Delsarte–Yudin bounds for 75 particles on the sphere S³ with the Gaussian core exp(−6r²)

N = 75 classical particles lie on the unit sphere in ℝ⁴, and r is the chord between two. The energy E sums exp(−6r²) over all 2775 pairs, and E₀ is its minimum.

Bounds are rounded outwards (lower ones down, upper ones up). Gaps come from the printed bounds, and shares of the gap are rounded so that they add up.

With t = x·y = 1 − r²/2, a pair has f(t) = exp(12t − 12). The zonal polynomials of S³ are P₁ = t, P₂ = (4t² − 1)/3, P₃ = 2t³ − t, P₄ = (16t⁴ − 12t² + 1)/5, P₅ = (16t⁵ − 16t³ + 3t)/3, P₆ = (64t⁶ − 80t⁴ + 24t² − 1)/7, P₇ = 16t⁷ − 24t⁵ + 10t³ − t, … By the addition theorem, each structure factor S_k = 1 + (2/75) Σ_pairs P_k(t) is a sum of squares. For h = Σ c_k P_k,
E = 2812.5 c₀ − 37.5 h(1) + Σ_pairs (f − h) + 37.5 Σ_(k≥1) c_k S_k,
so E₀ ≥ 2812.5 c₀ − 37.5 h(1) if h ≤ f and c₁, c₂, … ≥ 0.

Where should h touch f? The uniform moments are ⟨t^j⟩ = 0, 1/4, 0, 1/8, 0, 5/64, 0, 7/128, 0, … If S₁ to S_m vanished, a particle's 74 partners would have Σ t^j = 75⟨t^j⟩ − 1 = −1, 71/4, −1, 67/8, −1, 311/64, −1, 397/128, −1, … up to j = m. Rule m, the Gauss or Radau quadrature for these sums, puts w partners at each root t of a polynomial. As f's derivatives are nonnegative, its Hermite interpolant there is an h ≤ f. Each has c_k ≥ 0, and proves E₀ ≥ 37.5 Σ w f. The last column is the rule's own 1 + Σ w P_(m+1)(t), which no real configuration can make negative. All entries are calculated from the unrounded t and w.
m | polynomial | t (w) | f(t) | lower bound | S_(m+1)
1 | 74t + 1 | −0.014 (74) | 5.224×10⁻⁶ | 0.01 | −24
2 | (t + 1)(292t − 67) | −1 (14.62), 0.229 (59.38) | 3.775×10⁻¹¹, 9.644×10⁻⁵ | 0.2 | −26
3 | 280t² + 12t − 67 | −0.511 (36.4), 0.468 (37.6) | 1.334×10⁻⁸, 0.001693 | 2.3 | −13
4 | (t + 1)(402t² − 110t − 67) | −1 (5.14), −0.294 (40.56), 0.567 (28.3) | 3.775×10⁻¹¹, 1.810×10⁻⁷, 0.005564 | 5.9 | −14
5 | 122t³ + 12t² − 57t − 2 | −0.718 (17.81), −0.035 (36.25), 0.654 (19.94) | 1.119×10⁻⁹, 4.041×10⁻⁶, 0.01576 | 11.79 | −7.9
6 | (t + 1)(176t³ − 42t² − 66t + 7) | −1 (2.33), −0.559 (23.45), 0.102 (32.2), 0.696 (16.03) | 3.775×10⁻¹¹, 7.486×10⁻⁹, 2.096×10⁻⁵, 0.02591 | 15.59 | −7.5
7 | 144t⁴ + 32t³ − 96t² − 12t + 7 | −0.822 (9.34), −0.355 (24.99), 0.229 (26.63), 0.727 (13.03) | 3.185×10⁻¹⁰, 8.635×10⁻⁸, 9.587×10⁻⁵, 0.03756 | 18.45 | −3.7
8 | (t + 1)(560t⁴ − 32t³ − 336t² + 12t + 21) | −1 (1.13), −0.718 (13.02), −0.248 (24.36), 0.286 (23.58), 0.738 (11.91) | 3.775×10⁻¹¹, 1.108×10⁻⁹, 3.143×10⁻⁷, 0.0001892, 0.04295 | 19.347 | −1.3
9 | 320t⁵ + 240t⁴ − 224t³ − 144t² + 24t + 9 | −0.924 (3.02), −0.654 (13.36), −0.210 (23.26), 0.299 (22.66), 0.740 (11.7) | 9.393×10⁻¹¹, 2.395×10⁻⁹, 4.919×10⁻⁷, 0.0002221, 0.04397 | 19.476 | 5.5
At m = 10, the rule has a root outside (−1, 1). Rule 9 has S₁₁ = 5.6, S₁₂ = −4.1, S₁₃ = −0.72, S₁₄ = 1.8, S₁₅ = 0.35.

For an explicit h of degree 7, round the nodes to −0.8, −0.8, −0.35, −0.35, 0.25, 0.25, 0.75, 0.75 (doubled where h is tangent). Calculated unrounded and shown to 5 decimals (or to one digit where that would give 0), f's divided differences are
order 0: 4×10⁻¹⁰, 4×10⁻¹⁰, 9×10⁻⁸, 9×10⁻⁸, 0.00012, 0.00012, 0.04979, 0.04979
order 1: 5×10⁻⁹, 2×10⁻⁷, 1×10⁻⁶, 0.00021, 0.00148, 0.09933, 0.59744
order 2: 4×10⁻⁷, 2×10⁻⁶, 0.00034, 0.00213, 0.19569, 0.99624
order 3: 3×10⁻⁶, 0.00032, 0.00297, 0.17597, 1.60108
order 4: 0.0003, 0.00253, 0.15727, 1.29556
order 5: 0.00212, 0.09983, 1.03481
order 6: 0.06304, 0.60321
order 7: 0.34849
h = 4×10⁻¹⁰ + (5×10⁻⁹)(t + 0.8) + (4×10⁻⁷)(t + 0.8)² + (3×10⁻⁶)(t + 0.8)²(t + 0.35) + 0.0003(t + 0.8)²(t + 0.35)² + 0.00212(t + 0.8)²(t + 0.35)²(t − 0.25) + 0.06304(t + 0.8)²(t + 0.35)²(t − 0.25)² + 0.34849(t + 0.8)²(t + 0.35)²(t − 0.25)²(t − 0.75)
= −0.00099 + 0.00153t + 0.02629t² − 0.00998t³ − 0.20652t⁴ − 0.07782t⁵ + 0.42896t⁶ + 0.34849t⁷
= 0.01328 + 0.04845 P₁ + 0.08452 P₂ + 0.10857 P₃ + 0.10303 P₄ + 0.08342 P₅ + 0.04692 P₆ + 0.02178 P₇.
Here f − h = (t + 0.8)²(t + 0.35)²(t − 0.25)²(t − 0.75)² f⁽⁸⁾(ξ)/40320 ≥ 0, h(1) = 0.51 and E₀ ≥ 18.2.

Rule 9 violates S₁₂ ≥ 0. Linear programs go further, with h ≤ f proved in interval arithmetic.
degree | k > 9 held at S_k ≈ 0 | nearest shells t (w) with w ≥ 0.01, uncertified | lower bound | next S_k ≤ −0.002 (k ≤ 28) | seconds
12 | 12 | −0.188 (21.68), 0.303 (22.28), 0.74 (11.65) | 19.497 | S₁₃ = −4.2 | 0.04
13 | 12, 13 | −0.069 (12.2), 0.315 (20.87), 0.741 (11.55) | 19.536 | S₁₄ = −2.3 | 0.06
14 | 12, 13, 14 | 0.043 (9.42), 0.328 (18.93), 0.741 (11.47) | 19.560 | S₁₅ = −1.6 | 0.06
15 | 12, 13, 14, 15 | 0.13 (9.99), 0.344 (16.2), 0.742 (11.41) | 19.575 | S₁₉ = −1.2 | 0.06
28 | 12, 13, 14, 15, 19, 23, 24 | 0.159 (10.35), 0.35 (15.01), 0.742 (11.4) | 19.577 | – | 0.08

The best of 1000 numerical descents has, numerically, 30 kinds of site, with t from −1 to 0.795. Its verified energy gives 19.577 ≤ E₀ ≤ 19.993. Relative to the upper bound, the gap is 100% at degree 1, 99% at 2, 88% at 3, 70% at 4, 41% at 5, 22% at 6, 7.7% at 7, 3.2% at 8, 2.6% at 9, 2.5% at 12, 2.3% at 13, 2.2% at 14, 2.1% at 15 and 2.1% at 28.

Of the remaining gap of 0.416, Σ (f − h) supplies 29.4% (all shares are uncertified, and from unrounded values). Here the trial's pairs are assigned to the relaxed optimum's nearest shell in t, for the first 7 of 9:
r | partners, relaxed | partners, trial | share of gap
0.718 | 11.4 | 11.6 | 25.2%
1.140 | 15.0 | 14.85 | 3.4%
1.297 | 10.3 | 10.93 | 0.2%
1.529 | 6.50 | 7.2 | under 0.1%
1.592 | 12.6 | 10.21 | under 0.1%
1.685 | 5.42 | 7.17 | under 0.1%
1.833 | 3.78 | 2.91 | under 0.1%
The S_k supply 70.6%, with 11.1% from those that the next table leaves out. Forbidding P_k at degree 28 adds the last column to the relative gap. A 0 means zero within the solvers' tolerance.
k | c_k | relaxed S_k | trial S_k | share of gap | loss
1 | 0.0529 | 0 | 7.1×10⁻⁷ | under 0.1% | 98%
2 | 0.0936 | 0 | 0.00045 | 0.4% | 97%
6 | 0.0666 | 0 | 0.014 | 8.1% | 36%
7 | 0.0367 | 0 | 0.023 | 7.5% | 17%
8 | 0.0152 | 0 | 0.058 | 8.0% | 3.4%
9 | 0.00367 | 0 | 0.86 | 28.5% | 0.19%
10 | 0 | 7.1 | 5.7 | 0% | 0
11 | 0 | 0.79 | 0.42 | 0% | 0
12 | 0.00104 | 0 | 0.74 | 7.0% | 0.32%

No slack term can exceed the gap, so a ground state has S₁ ≤ 0.416/(37.5c₁) ≤ 0.21, or |Σx| ≤ 4.0.